Boundary terms in a cluster bound for the two-orbital Kanamori model on the two-leg ladder at n = 2

Spin-½ electrons move on an infinite one-dimensional lattice with sites A and B in each cell. Each site i also has a second orbital, labelled i′. Each cell's bonds, with the far end's cell offset in brackets, are of two types:
  α (legs): A–A(1), B–B(1)
  β (rungs): A–B
Each site has three bonds.

  H = Σ_bonds [−t T_ij − t′ T_i′j′] + Σ_sites [(U/2) q_i² + (U₂/2) q_i′² + U′ q_i q_i′ − J_H(2 S_i·S_i′ + (1/2) q_i q_i′ − P_ii′)],

with T_ij = Σ_σ (c†_iσ c_jσ + h.c.), q_i = n_i − 1, S_i the spin at i and P_ij = c†_i↑ c†_i↓ c_j↓ c_j↑ + h.c. Here t = 1, t′ = 0.2, U = 2, U₂ = 2, U′ = 1 and J_H = 0.5. There are n = 2 electrons per site, or 4 per cell, and e is the ground-state energy per site.

Take the cluster A0 B0 A1, with sites numbered 1 to 3 in that order. Sites are named by position, so B1 is site B of cell 1. Which equalities between the means of equivalent operators raise its lower bound on e most, starting from equal weights?

Bounds are rounded outwards (lower ones down, upper ones up). Gaps and percentages come from the printed numbers.

Averaging a ground state over the lattice's symmetries keeps its energy and gives equivalent terms equal means. All sites are equivalent. So if a cluster operator h has the same total coefficient, for each type of term, as one cell of H, then 2e = ⟨h⟩, which is at least the lowest level λ of h over all sectors of particle number and Sᶻ. Particle–hole symmetry makes a chemical potential unnecessary. A cluster's means refer to the lowest state of h, or to a mixture if there are several. The cluster has the bonds α 13, β 12. Equal weights give
  h = −2 T_13 − 0.4 T_1′3′ − T_12 − 0.2 T_1′2′ + (2/3)(q_1² + q_1′² + q_2² + q_2′² + q_3² + q_3′²) + 0.5(q_1 q_1′ + q_2 q_2′ + q_3 q_3′) − (2/3)(S_1·S_1′ + S_2·S_2′ + S_3·S_3′) + (1/3)(P_11′ + P_22′ + P_33′),
and e ≥ −2.1846. The largest sector has 400 states. Some of the means that should agree are (uncertified)
  q_1² 0.429, q_2² 0.111, q_3² 0.405;
  q_1′² 0.195, q_2′² 0.024, q_3′² 0.182;
  q_1 q_1′ −0.024, q_2 q_2′ −0.001, q_3 q_3′ −0.024;
  S_1·S_1′ 0.044, S_2·S_2′ 0.214, S_3·S_3′ 0.059.

Upper bounds come from trial states. Uncorrelated sites, filled at random so as to minimize just the on-site terms, have energy −0.25. A Hartree–Fock state in a doubled cell (local spins up to 0.48 per orbital, hardly any net spin) gives e ≤ −1.1267. Matrix-product states of bond dimension 16, 40 and 100 give e ≤ −1.0465, −1.1248 and −1.1532. A gap is the distance from a lower bound to −1.1532, relative to the energy −0.25 + 1.1532 = 0.9032 gained over the uncorrelated sites.

If operators F and G are equivalent in the lattice, a multiple of F − G may be added to h, and the best one forces ⟨F⟩ = ⟨G⟩. We write X_ij = Σ_σ (c†_iσ c_jσ + h.c.)(n_i,−σ − ½). For the five types of operator whose means disagree most, among simple ones on up to three orbitals, imposing just the most violated relation gives
  q_1² − q_2², with mean 0.318: e ≥ −2.0768;
  X_23 − X_32, with mean 0.208: e ≥ −2.1058;
  q_1′² − q_2′², with mean 0.171: e ≥ −2.1437;
  S_2·S_2′ − S_1·S_1′, with mean 0.170: e ≥ −2.1300;
  q_1′² T_12 − q_2′² T_12, with mean 0.122: e ≥ −2.1575.
Each step below makes such trials and keeps the best, reoptimizing all coefficients. An arrow is a translation, and ~ another symmetry.
step | F | G | their sites | ⟨F⟩, ⟨G⟩ before | both after | lower bound | its rise as a share of the starting gap
1 | q_1² | q_2² | A0 ~ B0 | 0.429, 0.111 | 0.392 | −2.0768 | 10%
2 | P_11′ | P_22′ | A0 ~ B0 | −0.010, −0.260 | −0.010 | −2.0643 | 1.2%
3 | S_2·S_2′ | S_1·S_1′ | B0 ~ A0 | 0.138, 0.046 | 0.062 | −2.0367 | 2.7%
4 | q_1′² T_12 | q_2′² T_12 | A0 B0 ~ B0 A0 | 0.165, 0.031 | 0.128 | −2.0205 | 1.6%
5 | q_1 q_1′ | q_2 q_2′ | A0 ~ B0 | −0.018, −0.107 | −0.023 | −2.0113 | 0.9%
6 | q_1′² | q_2′² | A0 ~ B0 | 0.153, 0.094 | 0.137 | −2.0003 | 1.1%
7 | X_23 | X_32 | B0 A1 ~ A1 B0 | 0.086, 0.007 | 0.029 | −1.9951 | 0.5%
8 | X_2′3′ | X_3′2′ | B0 A1 ~ A1 B0 | 0.103, −0.020 | 0.033 | −1.9904 | 0.5%
9 | S_1·S_2′ | S_1′·S_2 | A0 B0 ~ A0 B0 | −0.025, −0.111 | −0.042 | −1.9870 | 0.3%

At step 3 the largest mismatch, 0.160 between q_1′² and q_2′², would have gained 0.0158, against 0.0276 for the one kept. Steps 4, 7, 8 and 9 bring in operators that h did not contain. Rounded to three decimals, the final certificate adds to h
  0.515(q_1² − q_2²) + 0.338(P_11′ − P_22′) + 0.7(S_2·S_2′ − S_1·S_1′) + 0.03(q_1′² T_12 − q_2′² T_12) + 0.505(q_1 q_1′ − q_2 q_2′) + 0.614(q_1′² − q_2′²) + 0.29(X_23 − X_32) + 0.184(X_2′3′ − X_3′2′) + 0.158(S_1·S_2′ − S_1′·S_2).
With 0, 1, 2, … electrons the lowest levels are about 5.50, 1.59, −1.51, −3.09, −3.975, −3.974, −3.974, −3.974, −3.975, −3.09, −1.51, 1.59, 5.50. The proved minimum gives e ≥ −3.9746/2 = −1.9873. A separate certificate, not shown, has less rounded coefficients, and its own minimum over all particle numbers gives −1.9870.

Optimizing the weights of H's terms imposes 10 relations and gives −1.9974. Whole families (on any orbitals, primed or not), with Y_ij = Σ_σ (c†_iσ c_jσ + h.c.)(n_i,−σ − n_j,−σ)², S_ij = ½ c†_i σ c_j + h.c. (σ being the Pauli matrices) and R_kij = c†_k↑ c†_k↓ (c_i↓ c_j↑ + c_j↓ c_i↑) + h.c., add to that:
family | more relations | lower bound | share of that gap closed
+ X_ij | 8 | −1.9819 | 1.8%
+ S_k·S_ij | 10 | −1.9935 | 0.5%
+ q_k² S_i·S_j | 18 | −1.9957 | 0.2%
+ S_i·S_j | 3 | −1.9965 | 0.1%
+ the families on up to two orbitals together | 26 | −1.9785 | 2.2%
+ the families on up to three orbitals together | 82 | −1.9728 | 2.9%
The single families' largest mismatches at the optimized weights are X_2′3′ 0.119 against X_3′2′ −0.047; S_3′·S_23 −0.002 against S_2′·S_23 −0.055; q_2² S_1·S_2′ −0.00008 against q_1² S_1′·S_2 −0.014; S_1·S_2′ −0.020 against S_1′·S_2 −0.054.
The families q_k T_ij, R_kij, q_i q_j, q_k² T_ij, P_ij, q_i² q_j², T_ij and Y_ij, with 43 relations in all, gain next to nothing alone and have no row. The last row took 12 s from a warm start, and the nine chosen relations reach 93% of its gain over their starting point.

The gap 0.8196 of the best bound splits among the terms of H by the difference of their uncertified means:
term | coefficient per site | mean in the bound | in the best trial state | part of the gap
q_i² | 1 | 0.40652 | 0.29592 | −0.1106
q_i′² | 1 | 0.13254 | 0.04160 | −0.0909
q_i q_i′ | 0.75 | −0.01851 | −0.00405 | 0.0108
S_i·S_i′ | −1 | 0.06153 | 0.14115 | −0.0796
P_ii′ | 0.5 | −0.00941 | −0.00206 | 0.0037
T_ij on α bonds | −1 | 1.72180 | 0.90544 | 0.8164
T_i′j′ on α bonds | −0.2 | 1.07373 | 0.30957 | 0.1528
T_ij on β bonds | −0.5 | 0.86099 | 0.68049 | 0.0903
T_i′j′ on β bonds | −0.1 | 0.64695 | 0.37975 | 0.0267

Result: −1.9728 ≤ e ≤ −1.1532, a gap of 91%. The lower bound comes from adding the families on up to three orbitals together, by a separate certificate that is not shown. The best mean-field energy found, −1.1267, is too high by 0.0265 to 0.8461.